The spinless Salpeter equation for a particle of mass 1 in the cut-off Coulomb potential

In the continuum in three dimensions (ħ = c = 1), H = √(p² + 1) + V(r), with V = −0.8/(r + 10). Bound the lowest level E for ℓ = 0, 1 and 3. Gaps are relative to the binding energy below 1.

Bounds are rounded outwards (lower ones down, upper ones up); those from the best φ have an extra margin of 10⁻⁸. Gaps and other percentages come from the printed numbers.

Two local substitutes for the root give lower bounds. One is Herbst's inequality, which in the sector ℓ is |p| ≥ C/r with C = 2Γ(ℓ/2 + 1)²/Γ(ℓ/2 + ½)². It's applied after √(p² + 1) ≥ s|p| + √(1 − s²) for any s in [0, 1]. The other uses that the square root is operator monotone: for any φ(r), 1 + p² ≥ M = 1 + φ′ + (2ℓ + 2)φ/r − φ², so H ≥ V + √M if M ≥ 0. From above, the root lies below each tangent (1 + p² + μ²)/(2μ), which gives a Schrödinger operator, and Ritz's method can take it exactly in momentum space. All bounds are proved in interval arithmetic. Brackets show the gap to the best bound on the other side.

For ℓ = 0, where the binding energy is about 0.0328 (uncertified):
- With C = 2/π and s = 0.14, V + 0.14C/r ≥ −0.03551, with its minimum at r ≈ 5.0, and the mass adds about 0.99015, so E ≥ 0.9546 (39%).
- φ = 0.21r/(5 + r) gives M = 1 + 0.63/(5 + r) − 0.21r/(5 + r)² − 0.0441r²/(5 + r)² and E ≥ 0.96640 (2.6%), tightest at r ≈ 8.3.
- φ = 0.229r/(5 + r) − 0.008r e^(−0.2r) gives M = 1 − 0.024e^(−0.2r) + 0.0016r e^(−0.2r) + 0.687/(5 + r) − 0.000064r²e^(−0.4r) + 0.003664r²e^(−0.2r)/(5 + r) − 0.229r/(5 + r)² − 0.052441r²/(5 + r)² and E ≥ 0.96713 (0.34%), tightest at r ≈ 5.9 and 16.
- The best φ solves a Klein–Gordon problem: a validated node count shows 1 + p² ≥ max(0.96724001 − V, 0)², so E ≥ 0.96724001 (0.0023%).
- The nonrelativistic tangent μ = 1 adds 1 to the level of p²/2 + V, at most −0.032667550, so E ≤ 0.96733245 (0.28%).
- The tangent μ = 1.0094 adds about 1.000043769 to the level of p²/2.0188 + V, at most −0.032755130, so E ≤ 0.96728864 (0.15%).
- The radial function e^(−0.14r) has ⟨V⟩ ≈ −0.041785627 and ⟨p²⟩ = 0.0196, so Jensen's inequality would put its kinetic term below 1.009752445. Its momentum density, ∝ p²/(p² + 0.0196)⁴, gives about 1.009619230, so E ≤ 0.96783361 (1.8%).
- Polynomials of 4, 6 and 8 terms times e^(−0.3r) give E ≤ 0.9672441820, 0.9672407654 and 0.9672407638 (1 s).
So 0.96724001 ≤ E ≤ 0.9672407638, a gap of 0.0023%. The last Ritz step gained 0.21% of that.

For ℓ = 1, where the binding energy is about 0.0216 (uncertified):
- With C = π/2 and s = 0.15, V + 0.15C/r ≥ −0.01673, with its minimum at r ≈ 12, and the mass adds about 0.98869, so E ≥ 0.9719 (30%).
- φ = 0.18r/(5 + r) gives M = 1 + 0.9/(5 + r) − 0.18r/(5 + r)² − 0.0324r²/(5 + r)² and E ≥ 0.97795 (2.2%), tightest at r ≈ 16.
- φ = 0.049r/(5 + r) + 0.1577r/(10 + r) gives M = 1 + 0.245/(5 + r) + 0.7885/(10 + r) − 0.049r/(5 + r)² − 0.002401r²/(5 + r)² − 0.0154546r²/((10 + r)(5 + r)) − 0.1577r/(10 + r)² − 0.02486929r²/(10 + r)² and E ≥ 0.978400 (0.12%), tightest at r ≈ 15.
- The best φ gives E ≥ 0.97842583 (0.0011%).
- The nonrelativistic tangent μ = 1 adds 1 to the level of p²/2 + V, at most −0.021503960, so E ≤ 0.97849604 (0.33%).
- The tangent μ = 1.0091 adds about 1.000041032 to the level of p²/2.0182 + V, at most −0.021586280, so E ≤ 0.97845476 (0.13%).
- The radial function r e^(−0.14r) has ⟨V⟩ ≈ −0.031033276 and ⟨p²⟩ = 0.0196, so Jensen's inequality would put its kinetic term below 1.009752445. Its momentum density, ∝ p⁴/(p² + 0.0196)⁶, gives about 1.009694527, so E ≤ 0.97866126 (1.1%).
- Polynomials of 4, 6 and 8 terms times r e^(−0.2r) give E ≤ 0.9784260873, 0.9784260727 and 0.9784260727 (1.1 s).
So 0.97842583 ≤ E ≤ 0.9784260727, a gap of 0.0011%. The last Ritz step gained under 0.1% of that.

For ℓ = 3, where the binding energy is about 0.0109 (uncertified):
- With C = 9π/8 and s = 0.13, V + 0.13C/r ≥ −0.0047, with its minimum at r ≈ 31, and the mass adds about 0.99151, so E ≥ 0.9868 (21%).
- φ = 0.135r/(5 + r) gives M = 1 + 1.215/(5 + r) − 0.135r/(5 + r)² − 0.018225r²/(5 + r)² and E ≥ 0.98893 (1.3%), tightest at r ≈ 35.
- φ = 0.0193r/(5 + r) + 0.12812r/(10 + r) gives M = 1 + 0.1737/(5 + r) + 1.15308/(10 + r) − 0.0193r/(5 + r)² − 0.00037249r²/(5 + r)² − 0.004945432r²/((10 + r)(5 + r)) − 0.12812r/(10 + r)² − 0.0164147344r²/(10 + r)² and E ≥ 0.9890731 (0.024%), tightest at r ≈ 32.
- The best φ gives E ≥ 0.989075725 (0.00035%).
- The nonrelativistic tangent μ = 1 adds 1 to the level of p²/2 + V, at most −0.0108917600, so E ≤ 0.989108240 (0.30%).
- The tangent μ = 1.0068 adds about 1.0000229638 to the level of p²/2.0136 + V, at most −0.0109376200, so E ≤ 0.989085344 (0.088%).
- The radial function r³ e^(−0.12r) has ⟨V⟩ ≈ −0.0180418156 and ⟨p²⟩ = 0.0144, so Jensen's inequality would put its kinetic term below 1.0071742650. Its momentum density, ∝ p⁸/(p² + 0.0144)¹⁰, gives about 1.0071600003, so E ≤ 0.989118185 (0.39%).
- Polynomials of 4, 6 and 8 terms times r³ e^(−0.12r) give E ≤ 0.9890758321, 0.9890757645 and 0.9890757627 (1.3 s).
So 0.989075725 ≤ E ≤ 0.9890757627, a gap of 0.00035%. The last Ritz step gained 4.8% of that.

The step from ℓ = 0 to ℓ = 1 is therefore between 0.01118506 and 0.01118607.